Ground-state conditions that use the Hamiltonian: 5 electrons in 6 orbitals of the radical [Li][N][Li] with its Li1–N–Li3 angle at 180°

The radical Li₂N (SMILES [Li][N][Li], with its heavy atoms numbered from the left), with its Li1–N–Li3 angle set to 180°. It lies along y. Bond lengths in Å: Li1–N, N–Li3 1.70. We keep 5 electrons in 6 delocalized ROHF/cc-pVDZ orbitals of the doublet, named by their main parts, and freeze the other 8. Filled in the mean field: 1 = py(N), 2 = πx(Li1–N–Li3). Half filled: 3 = pz(N). Empty: 4 = πx*(Li1–N) + πx*(N–Li3), 5 = πx*(Li1–N) − πx*(N–Li3), 6 = σ*(N–Li3).

H = Σ h_pq E_pq + ½ Σ (pq|rs)(E_pq E_rs − δ_qr E_ps), where E_pq = a_p†a_q + b_p†b_q, and a and b annihilate up and down electrons. Our bounds are for this finite model, defined by these rounded integrals, with h_pq = h_qp, (pq|rs) = (qp|rs) = (rs|pq) and all others zero. All energies are in millihartree.
h11 = −2287, h22 = −2048, h33 = −2200, h44 = −831, h55 = −1169, h66 = −1117, h16 = 305, h25 = 551
(11|11) = 579, (11|22) = 473, (11|33) = 514, (11|44) = 202, (11|55) = 294, (11|66) = 320, (22|22) = 468, (22|33) = 460, (22|44) = 196, (22|55) = 289, (22|66) = 292, (33|33) = 553, (33|44) = 192, (33|55) = 287, (33|66) = 307, (44|44) = 177, (44|55) = 173, (44|66) = 176, (55|55) = 214, (55|66) = 212, (66|66) = 261
(12|12) = 26, (13|13) = 29, (14|14) = 6, (15|15) = 8, (16|16) = 44, (23|23) = 23, (24|24) = 14, (25|25) = 79, (26|26) = 16, (34|34) = 1, (35|35) = 8, (36|36) = 14, (45|45) = 38, (46|46) = 12, (56|56) = 17
(11|16) = −95, (11|25) = −143, (22|16) = −67, (22|25) = −138, (33|16) = −80, (33|25) = −141, (44|25) = −7, (55|16) = −32, (55|25) = −62, (66|16) = −27, (66|24) = −19, (66|25) = −55, (66|45) = −26
(12|15) = −10, (12|26) = −2, (12|46) = −5, (12|56) = 8, (13|36) = −4, (14|26) = −5, (14|46) = 6, (14|56) = −7, (15|26) = 5, (15|46) = −2, (15|56) = −2, (16|24) = −6, (16|25) = 43, (16|45) = −8, (23|35) = −11, (24|45) = 21, (26|46) = −10, (26|56) = 6, (46|56) = −11

We want to raise a lower bound on the energy E of the lowest doublet by using that it is an eigenstate, and not just any state. The variational 2-RDM (two-electron reduced density matrix) lower bound, or bootstrap, is a semidefinite program. Its unknowns are the one- and two-body moments (expectation values), and it minimizes ⟨H⟩ under conditions that the true state meets. The moments that it finds, the minimizer, need not be those of any state. They can be taken real, and averaged over spin rotations and the changes of orbitals' signs that leave H unchanged. For an open shell, averaging over rotations makes the program smaller but the bound weaker. They obey the sum rules ⟨N⟩ = 5, ⟨E_pq N⟩ = 5⟨E_pq⟩ and ⟨S²⟩ = ¾. The usual conditions are ⟨O†O⟩ ≥ 0 for every O that removes two electrons (the P condition), adds two (Q) or moves one (G), and each splits into a singlet and a triplet block by the spin of O. We first tried the removal and attachment conditions below on top of P, Q and G, with thresholds just under the exact ones, but together they closed under 1% of the gap. So, to give them more to do, we start with P and Q alone. At each step we try further conditions, going on to larger ones, up to a limit, if none gains much. We shortlist them by their results, and from that list keep the cheapest that gains at least nine tenths as much as the best.

For orbital 1, say, α1 = a1†a1, β1 = b1†b1, α1′ = 1 − α1, n1 = E11, m1 = 2 − n1, q1 = n1 − 1, S1 is its spin, and z1, s1 and d1 project on zero, single and double occupation. A configuration lists the number of electrons in each orbital. The upper bound comes from a trial state, here the lowest doublet eigenvector, at −6111.638. Its main configurations, with their weights rounded down, are 221000 94.9%, 201020 2.3%, 211010 1.2%, 111011 0.97%, 021002 0.17%, 121001 0.06%. Numbers are computed in floating point unless they are called proved. Proved bounds are rounded outwards. Unproved energies and gains can be off by 1 in their last digit, as we round them so that they add up. Working uses the printed numbers, an expectation value given without working uses the unrounded moments, and a 0 may be a small number rounded.

If O takes the state into sectors whose energies are all at least E + Δ, then ⟨O†[H, O]⟩ ≥ Δ⟨O†O⟩. With O a combination of single annihilators (removal) or creators (attachment), this is a matrix condition on the two-body moments, as in the extended Koopmans theorem.

We need proved thresholds Δ. The trial state proves E ≤ −6111.638, and P, Q and G prove these bounds on the neighbouring sectors, all rounded outwards.
Removing an electron gives a singlet, at least −5889.530, or a triplet, at least −5945.246. So removal energies are at least −5945.246 − (−6111.638) ≥ 166.
Adding an electron gives a singlet, at least −6007.770, or a triplet, at least −6000.325. So attachment energies are at least −6007.770 − (−6111.638) ≥ 103.

Step 1. P and Q give −6156.357, which leaves a gap of 44.719. We show a few of the moments, rounded, in units of 10⁻³. We mostly pick ones that differ a lot from the trial state's, or that a test below depends on.
moment | meaning | trial state | minimizer
m1 | holes in py(N) | 15 | 114
n4 | electrons in orbital 4 | 1 | 44
m1m2 | holes in py(N) times holes in πx(Li1–N–Li3) | 12 | 171
q3n4 | excess electrons in pz(N) times electrons in orbital 4 | 0 | 127
S1·S3 | spin correlation of py(N) and pz(N) | 0 | 47
E52² | a pair from πx(Li1–N–Li3) to orbital 5 | −297 | −603
E61E52 | electrons from py(N) to σ*(N–Li3) and from πx(Li1–N–Li3) to orbital 5 | −187 | −799
Against the trial state, the minimizer changes the terms of H that move no electrons by +66.77. Among the others, it saves most on moving two electrons from py(N) and πx(Li1–N–Li3) to orbital 5 and σ*(N–Li3) (−49.03), then a pair from πx(Li1–N–Li3) to orbital 5 (−24.12), then an electron from πx(Li1–N–Li3) to orbital 5 (−19.78).

The largest Δ at which each condition holds in the trial state is 175 for removal and 131 for attachment, and in the minimizer 79 and −25. That leaves out the eigenvectors of the right-hand side's matrix with eigenvalues under 0.0001.

At each step we search separately for broken removal and attachment inequalities, and reserve up to two numbered tests for them in this step, and up to one in each later step, even if other kinds of test promise more. To find the other numbered tests, we scan thousands of simple inequalities at the minimizer, and pick a few that it breaks, favouring short ones with a large estimated gain.

(1) This tests the energy of removing an electron from orbital 4, with O = b4. We write out the commutator's largest terms, with the moments as plain numbers, and add the others last.
⟨O†[H, O]⟩ = ⟨−95.75 q3n4 + 99.5 m1n4 + 94.5 m2n4 − 68.25 n4 − 7 E42² − 19 E54² + 3 E61E42 + …⟩ = −95.75(0.1265) + 99.5(0.0856) + 94.5(0.0866) − 68.25(0.0438) − 7(−0.0331) − 19(0.0102) + 3(0.0265) + 0.07 ≈ 1.79
⟨O†O⟩ = ⟨½ n4⟩ = 0.0219
With Δ = 166, ⟨O†[H, O]⟩ − Δ⟨O†O⟩ = 1.79 − 166(0.0219) ≈ −1.85, which is impossible. The trial state gives 0.23.

(2) This tests the energy of adding an electron to py(N) and σ*(N–Li3), with O = 5 a1† + a6†.
⟨O†[H, O]⟩ = ⟨−5585 m1m2 + 3547.5 m1n5 + 3721.5 m1n6 + 6048.75 m1q3 − 3666.75 m1 + 347 − 14000 z1 + …⟩ = −5585(0.1715) + 3547.5(0.195) + 3721.5(0.1264) + 6048.75(−0.0725) − 3666.75(0.114) + 347 − 14000(0.0245) + 626.59 ≈ −21.62
⟨O†O⟩ = ⟨1 + (25/2) m1 − ½ n6 − 5 E61⟩ = 1.7134
With Δ = 103, ⟨O†[H, O]⟩ − Δ⟨O†O⟩ = −21.62 − 103(1.7134) ≈ −198.1, which is impossible. The trial state gives 267.49. Mixing in 198.1/465.59 ≈ 43% of the trial state would repair it, so alone it can close at most that much of the gap.

(3) X = n4 − q3 takes integer values, so X² ≥ X.
⟨X⟩ = ⟨n4 − q3⟩ = 44 − 0 = 44
⟨X²⟩ = ⟨1 + n4 − s3 + 2 d4 − 2 q3n4⟩ = 1000 + 44 − 1000 + 2(0) − 2(127) = −210
⟨½X(X − 1)⟩ = ½(−210) − ½(44) = −127, which is impossible. The trial state gives 0.3.

Erdahl's T2 condition is ⟨O†O + OO†⟩ ≥ 0 for any sum O of products of a creator followed by two annihilators. The three-body terms cancel. T2′ extends T2 by letting each of its two squares add its own single annihilators, on any of the same orbitals, to O. Three sets in braces give the orbitals for each of O's three factors. We can ask that a few orbitals have a positive reduced density matrix, with only the electron numbers and spins that the other orbitals can complete. Its higher moments are new unknowns, shared with any other condition on those orbitals.
A condition's cost is its number of Lagrange multipliers: one for an equation or inequality, and r(r + 1)/2 for each spin block with r rows, which makes 2034 for P, Q and G. Its least eigenvalue is that of its matrix at the current minimizer, in the moments' units, with a row for each distinct product of operators. Its gain is the rise in the bound when we add it and solve again. A density matrix has a row for each allowed state. Higher moments are chosen to make the least eigenvalue as large as possible, even where kept conditions share them.
To search for good orbitals for a type of condition, we estimate the gains of many choices, solve with up to three of the most promising, and list the best. Other candidates may just take the orbitals of a numbered test. In all we solve with 13 conditions, and list 10.
condition | cost | least eigenvalue | gain
(1) alone | 1 | – | 3.187
(2) alone | 1 | – | 1.091
density matrix of {3,4} | 15 | −16 | 2.505
removal energies ≥ 166 | 21 | – | 3.535
attachment energies ≥ 103 | 21 | – | 1.099
(3) for every choice of orbitals | 30 | – | 2.333
T2 on {2,5,6}†{6}{1,2,5} | 216 | −205 | 31.298
T2′ on {1,5,6}†{2,5}{2,5} | 216 | −142 | 25.405
triplet G | 666 | −52 | 9.870
singlet G | 666 | −305 | 40.389
We keep singlet G, and the gap falls to 4.330.

Step 2. The unit is now 10⁻⁴.
moment | meaning | trial state | minimizer
d6 | σ*(N–Li3) doubly occupied | 23 | 53
z2 | πx(Li1–N–Li3) empty | 247 | 335
S1·S6 | spin correlation of py(N) and σ*(N–Li3) | −78 | −105
S2·S3 | spin correlation of πx(Li1–N–Li3) and pz(N) | 8 | 90
E52² | a pair from πx(Li1–N–Li3) to orbital 5 | −2972 | −3420

(4) X = β1′ + β3 + α6 − α1′ − β6 takes integer values, so X(X − 1) ≥ 0.
⟨½X(X − 1)⟩ = ⟨α1′ + β6 − α1′β1′ − α1′β3 + β1′β3 − α1′α6 + β1′α6 + α1′β6 − β1′β6 + β3α6 − β3β6 − α6β6⟩ = 91 + 91 − 44 − 58 + 37 − 91 + 20 + 20 − 91 + 31 − 42 − 53 = −89, which is impossible. The trial state gives 11.7.

(5) W = 2 S1·S6 − S3·S6 vanishes unless σ*(N–Li3) has an unpaired electron. If only orbital 1 has one too, W ≥ −3/2, and if only 3 has, W ≥ −¼. If both have, W is ¼ in the quartet and −¼ ± ½√7 in the doublets. So, rounding down, W ≥ −(13/8) s6.
⟨(13/8) s6 + 2 S1·S6 − S3·S6⟩ = (13/8)(75) + 2(−105) − 17 ≈ −105, which is impossible. The trial state gives 35.

The stability condition is ⟨[O†, [H, O]]⟩ ≥ 0 for every combination O of the E_pq, which keeps N and S and so can't lower the energy.
We solve with 13 conditions, and list 9.
condition | cost | least eigenvalue | gain
(4) alone | 1 | – | 0.293
attachment energies ≥ 103 | 21 | – | 0.000
removal energies ≥ 166 | 21 | – | 0.000
T2 on {2,5}†{3}{2,5} | 46 | −227 | 1.004
density matrix of {1,3,6} | 104 | −6.7 | 1.083
T2′ on {2,5}†{3}{2,5} | 115 | −243 | 1.075
T2 on {2,5,6}†{6}{1,2,5} | 216 | −37 | 0.466
stability condition | 666 | – | 0.000
triplet G | 666 | −72 | 1.673
The last addition has cut the gain of attachment energies ≥ 103 from 1.099 to 0.000. We keep triplet G, and the gap falls to 2.657.

Step 3.
moment | meaning | trial state | minimizer
q3 | excess electrons in pz(N) | 0 | 136
s3 | pz(N) singly occupied | 10000 | 9862
m1q3 | holes in py(N) times excess electrons in pz(N) | 0 | 106
E52 | an electron from πx(Li1–N–Li3) to orbital 5 | 612 | 707
E32E53 | electrons from πx(Li1–N–Li3) to pz(N) and from pz(N) to orbital 5 | 1045 | 1604

T1 is like T2, but for products of three annihilators.
(6) This tests the amplitude for moving an electron from πx(Li1–N–Li3) to orbital 5 with the T1 operators u = a2b3a5, v = b2a3a5, w = a2b2a3 and x = a3a5b5, writing (u,v) for ⟨u†v + vu†⟩.
(u,u) = ⟨α2β3α5 + α2′β3′α5′⟩ = ⟨α2′ − α2′β3 − α2′α5 + β3α5⟩ = 449 − 280 − 382 + 255 = 42
(v,v) = ⟨β2α3α5 + β2′α3′α5′⟩ = ⟨β2′ − β2′α3 − β2′α5 + α3α5⟩ = 449 − 280 − 340 + 177 = 6
(w,w) = ⟨α2β2α3 + α2′β2′α3′⟩ = ⟨α3 + α2′β2′ − α2′α3 − β2′α3⟩ = 5068 + 333 − 241 − 280 = 4880
(x,x) = ⟨α3α5β5 + α3′α5′β5′⟩ = ⟨1 − α3 − α5 − β5 + α3α5 + α3β5 + α5β5⟩ = 10000 − 5068 − 385 − 385 + 177 + 255 + 296 = 4890
(u,v) = ⟨−a2†b3†b2a3⟩ = 38
(u,w) = ⟨a5†b3†b2a3⟩ = 652
(u,x) = ⟨−a3†b5†b3a2⟩ = −652
(v,w) = ⟨−a5†a2β2′ + a5†a2α3⟩ = −(−103) + (−150) = −47
(v,x) = ⟨−b5†b2 + b5†b2α3 + b5†b2α5⟩ = −354 + 502 + (−96) = 52
(w,x) = ⟨a5†b5†b2a2⟩ = −1603
For O = 10u − 3v − w + x, (O,O) = 100(42) + 9(6) + 4880 + 4890 − 60(38) − 20(652) + 20(−652) + 6(−47) − 6(52) − 2(−1603) = −11724, which is impossible. The trial state gives 1839.

(7) X = β3 + α6 − α1′ takes integer values, so X(X − 1) ≥ 0.
⟨½X(X − 1)⟩ = ⟨α1′ − α1′β3 − α1′α6 + β3α6⟩ = 104 − 85 − 89 + 41 = −29, which is impossible. The trial state gives 5.7. So alone it can close at most 29/34.7 ≈ 84% of the gap.

Braces limit O to some orbitals.
We solve with 9 conditions, and list 8.
condition | cost | least eigenvalue | gain
(7) alone | 1 | – | 0.177
T1 on {3}{2,5}{2,5} | 11 | −131 | 1.176
attachment energies ≥ 103 | 21 | – | 0.000
removal energies ≥ 166 | 21 | – | 0.000
T1 on {2,3,5} | 37 | −131 | 1.201
T2 on {2,5}†{3}{2,5} | 46 | −151 | 0.933
density matrix of {1,3,6} | 104 | −4.5 | 0.489
T2′ on {2,5}†{3}{2,5} | 115 | −164 | 0.964
We keep T1 on {3}{2,5}{2,5}, and the gap falls to 1.481.

Step 4.
moment | meaning | trial state | minimizer
q3 | excess electrons in pz(N) | 0 | 112
s3 | pz(N) singly occupied | 10000 | 9887
m1q3 | holes in py(N) times excess electrons in pz(N) | 0 | 100
S3·S6 | spin correlation of pz(N) and σ*(N–Li3) | −6 | 35
E52 | an electron from πx(Li1–N–Li3) to orbital 5 | 612 | 642
Against the trial state, the minimizer changes the terms of H that move no electrons by +2.23. Among the others, it saves most on moving an electron from πx(Li1–N–Li3) to orbital 5 (−0.96), then two electrons from py(N) and πx(Li1–N–Li3) to orbital 5 and σ*(N–Li3) (−0.96), then a pair from py(N) to σ*(N–Li3) (−0.69).

(8) This tests the spins and occupations of py(N), pz(N) and σ*(N–Li3) with the T1 operators u = a1b3a6, v = a1a3b6, w = b1a3a6 and x = a1b1a3.
(u,u) = ⟨α1β3α6 + α1′β3′α6′⟩ = ⟨α1′ − α1′β3 − α1′α6 + β3α6⟩ = 108 − 88 − 89 + 39 = −30, which is already impossible
(v,v) = ⟨α1α3β6 + α1′α3′β6′⟩ = ⟨α1′ − α1′α3 − α1′β6 + α3β6⟩ = 108 − 70 − 31 + 39 = 46
(w,w) = ⟨β1α3α6 + β1′α3′α6′⟩ = ⟨β1′ − β1′α3 − β1′α6 + α3α6⟩ = 108 − 88 − 31 + 62 = 51
(x,x) = ⟨α1β1α3 + α1′β1′α3′⟩ = ⟨α3 + α1′β1′ − α1′α3 − β1′α3⟩ = 5056 + 37 − 70 − 88 = 4935
(u,v) = ⟨−a3†b6†b3a6⟩ = 23
(u,w) = ⟨−a1†b3†b1a3⟩ = 18
(u,x) = ⟨a6†b3†b1a3⟩ = 94
(v,w) = ⟨−a1†b6†b1a6⟩ = −58
(v,x) = ⟨b6†b1α1′ − b6†b1α3⟩ = −15 − 78 = −93
(w,x) = ⟨−a6†a1β1′ + a6†a1α3⟩ = −(−15) + (−16) = −1
For O = 19u − 10v − 9w − x, (O,O) = 361(−30) + 100(46) + 81(51) + 4935 − 380(23) − 342(18) − 38(94) + 180(−58) + 20(−93) + 18(−1) = −27950, which is impossible. The trial state gives 4496.

(9) Let T = S1 + S6, the spin of py(N) and σ*(N–Li3), and R = S − T. They must couple to spin ½, so T·S = ½(S² + T² − R²) is 0 if T² = 0, and otherwise has these ranges: T² = ¾, −¼ to ¾; T² = 2, −½ to 1. So T² − T·S ≥ 0.
⟨T·R⟩ = ⟨S1·S2 + S1·S3 + S1·S4 + S1·S5 + S2·S6 + S3·S6 + S4·S6 + S5·S6⟩ = −25 + 27 + 0 + 14 + 17 + 35 + (−5) + (−22) = 41
With T·S = T² + T·R, ⟨T² − T·S⟩ = ⟨−T·R⟩ = −41, which is impossible. The trial state gives 11.4. So alone it can close at most 41/52.4 ≈ 78% of the gap.

We solve with 9 conditions, and list 8.
condition | cost | least eigenvalue | gain
(9) alone | 1 | – | 0.139
(9) for every choice of orbitals | 15 | – | 0.139
removal energies ≥ 166 | 21 | – | 0.000
attachment energies ≥ 103 | 21 | – | 0.000
T1 on {1,3,6} | 37 | −55 | 0.462
T2 on {1,6}†{3}{1,6} | 46 | −47 | 0.214
T2′ on {1,6}†{3}{1,6} | 115 | −48 | 0.214
(8) for every choice of orbitals | 120 | – | 0.340
We keep T1 on {1,3,6}, and the gap falls to 1.019.

Step 5.
moment | meaning | trial state | minimizer
d6 | σ*(N–Li3) doubly occupied | 23 | 37
q3 | excess electrons in pz(N) | 0 | 60
s3 | pz(N) singly occupied | 10000 | 9940
S1·S6 | spin correlation of py(N) and σ*(N–Li3) | −78 | −80
E52 | an electron from πx(Li1–N–Li3) to orbital 5 | 612 | 635

(10) The spin of py(N) can couple to σ*(N–Li3) only while that holds one electron, and S1·S6 is −¾ in a singlet and ¼ in a triplet. So S1·S6 ≥ −¾ s6.
⟨¾ s6 + S1·S6⟩ = ¾(94) + (−80) = −9.5, which is impossible. The trial state gives 7.2.

Doublet or quartet limits O to that spin.
We solve with 18 conditions, and list 10.
condition | cost | least eigenvalue | gain
attachment energies ≥ 103 | 21 | – | 0.000
removal energies ≥ 166 | 21 | – | 0.000
(10) for every choice of orbitals | 30 | – | 0.044
(8) for every choice of orbitals | 120 | – | 0.000
T2 on {4,5,6}†{6}{1,2,5} | 216 | −10 | 0.144
T1 on {1,2,5,6} | 220 | −16 | 0.258
T2′ on {1,5,6}†{6}{1,2} | 231 | −9.1 | 0.109
density matrices of {1,3,6}, {1,5,6} and {2,3,5} | 312 | −1.7 | 0.416
quartet T2 on {1,2,4,5,6}†{1,6}{2,5,6} | 325 | −12 | 0.193
T2′ on {4,5,6}†{1,2}{1,2,5} | 640 | −12 | 0.179
We keep the density matrices of {1,3,6}, {1,5,6} and {2,3,5}, and the gap falls to 0.603.

How much does the threshold matter? The least removal energy, from the sectors' lowest eigenvalues, is 166.7. We impose the removal condition with several thresholds, valid or not.
Δ | bound at the start | with our other additions
66 | −6156.357 | −6112.241
166 | −6152.822 | −6112.241
179 | −6150.306 | −6112.186
224 | −6112.279 | −6098.066
274 | over 100 above the trial state | over 100 above the trial state
From Δ = 224 on, a result lies above the trial state's −6111.638. So a threshold that is only guessed can give a false bound.

Our five additions cost 1692. Leaving out each addition in turn would lose 24.093, 0.179, 0.000, 0.000 and 0.416. So T1 on {1,3,6}, for one, could now be dropped. For comparison, P, Q and G leave 2.657 alone, or 0.135 with all of T2′.

For the member of the multiplet with Sz = S, which S₊ annihilates, instead of the average over rotations, P, Q and G alone would cost 5772 and leave an energy gap of 0.495.

For the conditions that we kept, the Lagrange multipliers write H as a constant plus terms with nonnegative expectation values (a sum-of-squares certificate, too long to print). Rounding them and the trial state, checking in exact arithmetic and rounding the result outwards proves −6112.242 ≤ E ≤ −6111.638.
Evaluating the certificate in the trial state shows where the remaining gap is, rounded so as to add up: 0.099 in P, 0.020 in Q, 0.306 in singlet G, 0.045 in triplet G and 0.133 in the density matrices of {1,3,6}, {1,5,6} and {2,3,5}. The other conditions have under 0.001 each.